The ground-state spin of Cr₁₂ as a ring of 4 diamonds

All 12 sites are Cr³⁺ (s = 3/2). H = Σ J Sᵢ·Sⱼ over 20 bonds (model values, cm⁻¹):
J = 20 on 2–3, 5–6, 8–9, 11–12
J = 10 on 1–2, 1–3, 1–11, 1–12, 2–4, 3–4, 4–5, 4–6, 5–7, 6–7, 7–8, 7–9, 8–10, 9–10, 10–11, 10–12
Without diagonalizing, which total spin from 0 to 18 has the least energy E(S)? M is the total Sᶻ.

Bounds are rounded outwards (lower ones down, upper ones up). Differences and the percentage come from the printed bounds.

Lieb–Mattis fails on the loop 1–2–3–1, with its 3 antiferromagnetic bonds. A best collinear state turns 2, 5, 8, 11 down and frustrates 1–3, 1–12, 3–4, 4–6, 6–7, 7–9, 9–10, 10–12, for an energy −540 + 2×180 = −180 and |M| = 6. Others tie with it at |M| = 0 and 3. A matrix-product state certifies E(2) ≤ −374.98. Any sector with a lower bound above that is out.

Split H − 30M into solvable pieces and their symmetry images, whose minima add up to a lower bound. S(A) sums the spins on the sites A. M′ is a piece's own M:
  5 S(1,2,3)² − 15M′ is least at spin 1/2: 5×0.75 − 15×(1/2) = −3.75 [8 images]
Bonds in several pieces get their full J: 2×10 = 20 on 2–3 (and bonds equivalent by symmetry). The pieces' fields total 2×15 = 30 on every site. Subtract the squares' s(s+1) terms, 450. The sum is −8×3.75 − 450 = −480, so at M = S, E(S) ≥ −480 + 30S. That reaches −374.98 at S ≈ 3.50, and excludes S ≥ 4.

A moment bound minimizes ⟨H⟩ requiring only ⟨O†O⟩ ≥ 0 for spin polynomials O of a given degree (at degree 3, scalars and vectors on connected sites), and that S² acts as S(S+1) in the moments used. Optimality adds two facts about a sector's lowest state: ⟨[H, Sᵢ·Sⱼ×Sₖ]⟩ = 0, and ⟨[O, [H, O]]⟩ ≥ 0 for O = Σ c Sᵢ·Sⱼ. Certified bounds on E(S) (costs are for S = 2):
S | multiplets | degree 1 (7 moments, <0.1 s) ≥ | degree 2 (109, <0.1 s) ≥ | + optimality (109, 0.2 s) ≥ | + degree 3 (327, 0.5 s) ≥ | trial ≤
0 | 52,844 | −450.01 | −382.32 | −381.59 | −379.62 | −370.01
1 | 149,226 | −445.01 | −382.15 | −381.52 | −380.11 | −372.15
2 | 220,286 | −435.01 | −376.74 | −376.23 | −375.21 | −374.98
3 | 256,816 | −420.01 | −365.96 | −365.58 | −364.45 | −358.02
The spins not listed are already excluded.

Degree 1 removes none; degree 2 removes S = 3; optimality removes none; degree 3 removes none. E(2) is enclosed to 0.23 cm⁻¹ (0.061% of 374.98). The bounds don't decide among S = 0, 1 and 2. The trial energy for S = 1 is 2.83 cm⁻¹ above that for 2, and E(1) is enclosed to 7.96.

Uncertified mean ⟨Sᶻᵢ⟩ at M = S = 2 in the last relaxation (trial state in brackets): 1.10 (1.11) on {1,4,7,10}, −0.30 (−0.30) on {2,3,5,6,8,9,11,12}. Over all sites they add up to M, apart from rounding.